Model of an ion on its carrier and first blue sideband: bounds on ⟨a†a⟩

A doublet (σz = ±1, σ₊ = σ₋† = |↑⟩⟨↓|) couples to an untruncated oscillator a. In units of a's quantum,
H = a†a + 0.1σz + 0.25(σ₊ + σ₋) + (a†σ₊ + aσ₋).
Enclose ⟨a†a⟩ in the lowest of the states that H connects to |0,↑⟩ (no quanta).

Bounds are rounded outwards (lower ones down, upper ones up), and pivots are rounded down. Widths come from the printed numbers.

aσ₋ annihilates |0,↑⟩, and σ₋ and a†σ₊ alternately generate |0,↑⟩, |0,↓⟩, |1,↑⟩, |1,↓⟩, |2,↑⟩, …. In this chain d(n) = ⟨n|H|n⟩ and β(n) = ⟨n−1|H|n⟩², counting sites from 0.
|j,↑⟩: d(2j) = j + 0.1, β(2j) = j.
|j,↓⟩: d(2j+1) = j − 0.1, β(2j+1) = 0.0625.
Thus d = 0.1, −0.1, 1.1, 0.9, 2.1, 1.9, 3.1, 2.9, … and β = 0, 0.0625, 1, 0.0625, 2, 0.0625, 3, 0.0625, ….

The lowest state is a trial state for H + εa†a, whose lowest level therefore obeys E(ε) ≤ E(0) + ε⟨a†a⟩. So E(0) is needed from above, and E(±ε) from below. The state ψ = (30, −100, 56, −15, 8, −1) has Σψ² = 14326 and Σdψ² = 90 − 1000 + 3449.6 + 202.5 + 134.4 + 1.9 = 2878.4, and the links subtract 2(3000√0.0625 + 5600√1 + 840√0.0625 + 120√2 + 8√0.0625) ≥ 13463.4, so ⟨H⟩ ≤ (2878.4 − 13463.4)/14326 ≤ −0.7388. Its own value of a†a, (3136 + 225 + 128 + 2)/14326 ≈ 0.244, is no bound.

For ε = 0.05, d(2j) = 1.05j + 0.1 and d(2j+1) = 1.05j − 0.1. For any weight q > 0, a link can lower the energy by at most qψ(n)² + (β/q)ψ(n−1)², by a completed square. So H ≥ diag R, with R(n) = d(n) − q(n) − β(n+1)/q(n+1) and q(0) = 0. The weights q(2j) = 0.8j and q(2j+1) = 0.25 give
R(2j) = 1.05j + 0.1 − 0.8j − 0.25 = 0.25j − 0.15,
R(2j+1) = 1.05j − 0.1 − 0.25 − 1.25 = 1.05j − 1.6.
Beyond site 5, R(n) ≥ R(6) = 0.6 ≥ x = −0.7271, so there the pivots of H − x, eliminated inwards by p(n) = d(n) − x − β(n+1)/p(n+1), are at least q(n). From q(6) = 2.4, rounding down:
p(5): 2.7271 − 3/2.4 → 1.4771
p(4): 2.9271 − 0.0625/1.4771 → 2.8847
p(3): 1.6771 − 2/2.8847 → 0.9837
p(2): 1.8771 − 0.0625/0.9837 → 1.8135
p(1): 0.6271 − 1/1.8135 → 0.0756
p(0): 0.8271 − 0.0625/0.0756 → 0.0003
All are positive, so E(0.05) ≥ −0.7271.

For ε = −0.05, d(2j) = 0.95j + 0.1 and d(2j+1) = 0.95j − 0.1. The same q gives R(2j) = 0.15j − 0.15 and R(2j+1) = 0.95j − 1.6. Beyond site 5, R(n) ≥ R(6) = 0.3 ≥ x = −0.7518, and from q(6) = 2.4:
p(5): 2.5518 − 3/2.4 → 1.3018
p(4): 2.7518 − 0.0625/1.3018 → 2.7037
p(3): 1.6018 − 2/2.7037 → 0.862
p(2): 1.8018 − 0.0625/0.862 → 1.7292
p(1): 0.6518 − 1/1.7292 → 0.0734
p(0): 0.8518 − 0.0625/0.0734 → 0.0003
So E(−0.05) ≥ −0.7518.

Hence ⟨a†a⟩ ≥ (−0.7271 + 0.7388)/0.05 = 0.234 and ⟨a†a⟩ ≤ (−0.7388 + 0.7518)/0.05 = 0.26. With more digits in the energies, and ⟨a†a⟩ ≈ 0.246 as the scale:
last site kept | ε | lower | upper | width/⟨a†a⟩
2 | ±0.1 | −0.35 | 0.86 | 4.9
2 | ±0.01 | −5.7 | 6.2 | 48
2 | ±0.001 | −59 | 60 | 484
5 | ±0.1 | 0.234 | 0.262 | 0.11
5 | ±0.01 | 0.236 | 0.257 | 0.085
5 | ±0.001 | 0.15 | 0.34 | 0.77
9 | ±0.1 | 0.234 | 0.260 | 0.11
9 | ±0.01 | 0.2451 | 0.2477 | 0.011
9 | ±0.001 | 0.24624 | 0.24650 | 0.0011

The curvature −E″(0) ≈ 0.25 adds about 0.25|ε| to the width at small ε, while errors in the energies are divided by |ε|. From the row with last site 9 and ε = ±0.001, 0.24624 ≤ ⟨a†a⟩ ≤ 0.24650.